Proving Temple's hypothesis for ¹A′, ³A′ and ³A″ in BeH₂⁴⁺ (isosceles triangle with apex angle 150°, R = 1.25 bohr)

Two electrons move in the continuum around fixed nuclei: Be and H(2) are each a distance R from H(1), at an angle of 150°, where R = 1.25. In atomic units Ĥ = h₁ + h₂ + 1/r₁₂, with h = −∇²/2 − 4/r_Be − 1/r_H(1) − 1/r_H(2). Energies omit the nuclear repulsion, 1/1.25 + 4/1.25 + 4/2.415 ≈ 5.656. The point group is Cs, with Be at (0.61, 0, 0), H(1) at (−0.63, −0.21, 0) and H(2) at (−1.80, 0.21, 0). In each of the sectors ¹A′ (totally symmetric), ³A′ and ³A″ (transforming like z), the levels are E₀ ≤ E₁ ≤ …, with each multiplet counted once. How much repulsion must a bound on E₁ keep for Temple's inequality to bound E₀?

Bounds are rounded outwards (lower ones and ρ down, upper ones up). Gaps and widths come from the printed numbers, and the gaps are rounded up.

For a normalized ψ of K symmetrized correlated Gaussians, λ = ⟨Ĥ⟩ is an upper bound and r = (Ĥ − λ)ψ is the residual. If λ < ρ ≤ E₁, then (Ĥ − E₀)(Ĥ − ρ) ≥ 0, which gives Temple's E₀ ≥ λ − ‖r‖²/(ρ − λ). Even with half its kinetic energy, h is certified to stay above −18.5. So with T the electrons' kinetic energy and any s > 0, Ĥ + c ≥ (T + s)/2 for c = 37 + s/2. Dividing the product by Ĥ + c discounts the residual's short wavelengths, and gives the weighted bound E₀ ≥ λ − μ(ρ + c)/(ρ − λ) for a certified μ ≥ 2⟨r|(T + s)⁻¹|r⟩. Both norms are rounded up far enough to cover the rounding of λ.

The states of h below −0.9 are counted by the eigenvalues above 1 of its Birman–Schwinger kernel. Expanding that in 1950 Sturmians, with a bound on the rest, shows that eigenvalue number 30 is at most 0.98, so there are only 29: 19×a′ + 10×a″. Gaussian orbitals |i⟩ approximate those, and 11×a′ + 4×a″ more, marked °, allow for correlation. Bounds on their residuals prove h ≥ Σ eᵢ|i⟩⟨i| − 0.9(1 − P), where P projects on all 44. These are the main ones used below, with their radius about the centre of charge, their mean inverse distance from each kind of centre (which shows where they sit) and their e:

orbital | √⟨r²⟩ | ⟨1/r_Be⟩ | ⟨1/r_H(1)⟩ | ⟨1/r_H(2)⟩ | e
1a′ | 0.733 | 4.00 | 0.81 | 0.42 | −9.237
2a′ | 1.08 | 0.98 | 1.55 | 0.74 | −3.937
3a′ | 1.33 | 1.04 | 0.73 | 0.44 | −3.092
1a″ | 1.33 | 1.05 | 0.72 | 0.43 | −3.082
4a′ | 1.8 | 1.05 | 0.52 | 0.34 | −2.818
5a′ | 1.9 | 0.68 | 0.79 | 1.20 | −2.491
6a′ | 2.0 | 0.60 | 0.70 | 0.57 | −1.949
2a″ | 2.1 | 0.58 | 0.64 | 0.55 | −1.913
3a″ | 2.3 | 0.53 | 0.49 | 0.37 | −1.673
9a′ | 2.9 | 0.51 | 0.42 | 0.31 | −1.545
4a″ | 2.9 | 0.51 | 0.42 | 0.30 | −1.540
11a′ | 2.8 | 0.50 | 0.52 | 0.60 | −1.328
7a″ | 3.9 | 0.34 | 0.36 | 0.32 | −1.083
21a′° | 2.5 | 0.82 | 0.71 | 0.58 | −0.698
11a″° | 2.6 | 0.91 | 0.51 | 0.35 | −0.375
30a′° | 0.95 | 6.11 | 0.83 | 0.41 | 5.453

Without repulsion a configuration has its bare energy, the sum of its e. A state with an electron outside P is only known to lie above −9.237 − 0.9 = −10.137, a ceiling on every bound from these orbitals. Bazley's projection restores part of the repulsion: by Cauchy–Schwarz, 1/r₁₂ is at least the operator that is (Q r₁₂ Q)⁻¹ on a set Q of configurations and 0 elsewhere, so that replacement lowers every level. A bound is set either by an eigenvalue of the matrix inside Q or by something left outside. Q starts from the lowest two configurations. Each later step adds the lowest one outside if that holds the bound down, and otherwise the one that gains most at that step. The first few give a certificate: with their bare energies D on a diagonal and a rounded matrix M ≥ Q r₁₂ Q, completing squares in D + M⁻¹ − x leaves as many negative ones as there are eigenvalues below x. That is done with the exact M⁻¹ and shown rounded, without terms under 0.0005, and rounding M and x can leave it a little below the table's row for the same configurations. The conclusions use each table's last row, and not these short certificates. Each table also shows how far below λ the two bounds on E₀ fall with that ρ, rounded up.

¹A′ has 30·31/2 (a′⊗a′) + 14·15/2 (a″⊗a″) = 570 configurations. With K = 128 (16 s), λ = −16.1039155, ‖r‖² = 1.26, s = 10, c = 42 and μ = 3.07×10⁻⁶.

added to Q | its bare energy | ρ set by | ρ | ρ − λ | Temple gap | weighted gap
nothing |  | 1a′ 2a′ | −13.174 | 2.9299155 | 0.431 | 0.0000303
(1a′)² | −9.237 − 9.237 = −18.474 | 1a′ 2a′ | −13.174 | 2.9299155 | 0.431 | 0.0000303
1a′ 2a′ | −9.237 − 3.937 = −13.174 | Q's matrix | −12.422 | 3.6819155 | 0.343 | 0.0000247
1a′ 5a′ | −9.237 − 2.491 = −11.728 | Q's matrix | −12.393 | 3.7109155 | 0.340 | 0.0000245
1a′ 21a′° | −9.237 − 0.698 = −9.935 | Q's matrix | −12.387 | 3.7169155 | 0.339 | 0.0000245
1a′ 11a′ | −9.237 − 1.328 = −10.565 | Q's matrix | −12.376 | 3.7279155 | 0.338 | 0.0000244
1a′ 30a′° | −9.237 + 5.453 = −3.784 | Q's matrix | −12.370 | 3.7339155 | 0.338 | 0.0000244
all 570 |  | Q's matrix | −12.310 | 3.7939155 | 0.333 | 0.0000241

Dropping the repulsion already gives ρ > λ. For the first three, with x = −12.395:

rows of M | rows of M⁻¹, to four decimals | diagonal of D + M⁻¹ − x
0.548  −0.102  −0.062 | 1.8654  0.1658  0.0856 | −4.2136
−0.102  1.358  −0.408 | 0.1658  0.7958  0.1564 | 0.0168
−0.062  −0.408  2.142 | 0.0856  0.1564  0.4991 | 1.1661

The quadratic form is about −4.214(v₁ − 0.039v₂ − 0.020v₃)² + 1.168(v₃ + 0.137v₂)² + 0.0015v₂². Outside Q nothing is below 1a′ 3a′ at −12.329, so E₁ ≥ −12.395, against the table's −12.393.

³A′ has 30·29/2 (a′⊗a′) + 14·13/2 (a″⊗a″) = 526 configurations. With K = 256 (54 s), λ = −12.369096, ‖r‖² = 0.957, s = 10, c = 42 and μ = 8.45×10⁻⁶.

added to Q | its bare energy | ρ set by | ρ | ρ − λ | Temple gap | weighted gap
nothing |  | 1a′ 3a′ | −12.329 | 0.040096 | 23.9 | 0.006253
1a′ 2a′ | −9.237 − 3.937 = −13.174 | 1a′ 3a′ | −12.329 | 0.040096 | 23.9 | 0.006253
1a′ 3a′ | −9.237 − 3.092 = −12.329 | 1a′ 4a′ | −12.055 | 0.314096 | 3.05 | 0.000806
1a′ 4a′ | −9.237 − 2.818 = −12.055 | 1a′ 5a′ | −11.728 | 0.641096 | 1.50 | 0.000400
1a′ 5a′ | −9.237 − 2.491 = −11.728 | Q's matrix | −11.556 | 0.813096 | 1.18 | 0.000317
1a′ 9a′ | −9.237 − 1.545 = −10.782 | Q's matrix | −11.540 | 0.829096 | 1.16 | 0.000311
1a′ 6a′ | −9.237 − 1.949 = −11.186 | Q's matrix | −11.535 | 0.834096 | 1.15 | 0.000309
all 526 |  | Q's matrix | −11.473 | 0.896096 | 1.07 | 0.000288

Dropping the repulsion already gives ρ > λ. For the first three, with x = −11.556:

rows of M | rows of M⁻¹, to four decimals | diagonal of D + M⁻¹ − x
1.410  −0.033  −0.110 | 0.7139  0.0175  0.0552 | −0.9041
−0.033  1.293  0.016 | 0.0175  0.7739  −0.0074 | 0.0009
−0.110  0.016  1.418 | 0.0552  −0.0074  0.7096 | 0.2106

The quadratic form is about −0.904(v₁ − 0.019v₂ − 0.061v₃)² + 0.214(v₃ − 0.029v₂)² + 0.0011v₂². Outside Q nothing is below 1a′ 5a′ at −11.728, so E₁ ≥ −11.728.

³A″ has 30·14 (a′⊗a″) = 420 configurations. With K = 256 (85 s), λ = −11.428923, ‖r‖² = 1.18, s = 10, c = 42 and μ = 1.86×10⁻⁵.

added to Q | its bare energy | ρ set by | ρ | ρ − λ | Temple gap | weighted gap
nothing |  | 1a′ 2a″ | −11.150 | 0.278923 | 4.24 | 0.002058
1a′ 1a″ | −9.237 − 3.082 = −12.319 | 1a′ 2a″ | −11.150 | 0.278923 | 4.24 | 0.002058
1a′ 2a″ | −9.237 − 1.913 = −11.150 | 1a′ 3a″ | −10.910 | 0.518923 | 2.28 | 0.001115
1a′ 3a″ | −9.237 − 1.673 = −10.910 | 1a′ 4a″ | −10.777 | 0.651923 | 1.82 | 0.000891
1a′ 4a″ | −9.237 − 1.540 = −10.777 | Q's matrix | −10.671 | 0.757923 | 1.56 | 0.000769
1a′ 7a″ | −9.237 − 1.083 = −10.320 | Q's matrix | −10.662 | 0.766923 | 1.54 | 0.000761
1a′ 11a″° | −9.237 − 0.375 = −9.612 | Q's matrix | −10.654 | 0.774923 | 1.53 | 0.000753
all 420 |  | Q's matrix | −10.630 | 0.798923 | 1.48 | 0.000731

Dropping the repulsion already gives ρ > λ. For the first three, with x = −10.672:

rows of M | rows of M⁻¹, to four decimals | diagonal of D + M⁻¹ − x
1.282  −0.236  0.007 | 0.7960  0.0866  −0.0016 | −0.8510
−0.236  2.169  −0.024 | 0.0866  0.4705  0.0049 | −0.0075
0.007  −0.024  2.196 | −0.0016  0.0049  0.4554 | 0.2174

The quadratic form is about −0.851(v₁ − 0.102v₂ + 0.002v₃)² + 0.217(v₃ + 0.022v₂)² + 0.0012v₂². Outside Q nothing is below 1a′ 4a″ at −10.777, so E₁ ≥ −10.777.

Below, E₀ is enclosed by λ and the smallest gap. Separate Ritz calculations bound E₁ from above. The width of E₀'s enclosure is given relative to the ionization energy (the ion's ground energy, from a separate trial function, less this level's upper bound: −9.221 + 16.103 = 6.882 for ¹A′, −9.221 + 12.369 = 3.148 for ³A′, −9.221 + 11.428 = 2.207 for ³A″).

sector | leading configurations of E₀ → E₁ (uncertified) | E₀ | width | E₁ | E₁ − E₀
¹A′ | (1a′)² (98%) → 1a′ 2a′ (93%) | [−16.1039396, −16.1039155] | 0.00035% | [−12.31, −12.268] | [3.793, 3.836]
³A′ | 1a′ 2a′ (97%) → 1a′ 3a′ (94%) | [−12.369384, −12.369096] | 0.0091% | [−11.473, −11.446] | [0.896, 0.924]
³A″ | 1a′ 1a″ (95%) → 1a′ 2a″ (92%) | [−11.429654, −11.428923] | 0.033% | [−10.63, −10.601] | [0.798, 0.829]

The second Ritz value of ψ's Gaussians, −12.226 in ¹A′ and −11.243 in ³A′, is above E₁ and would be a false ρ. The lowest triplet is ³A′, as the same methods give ³A″ ≥ −11.429654.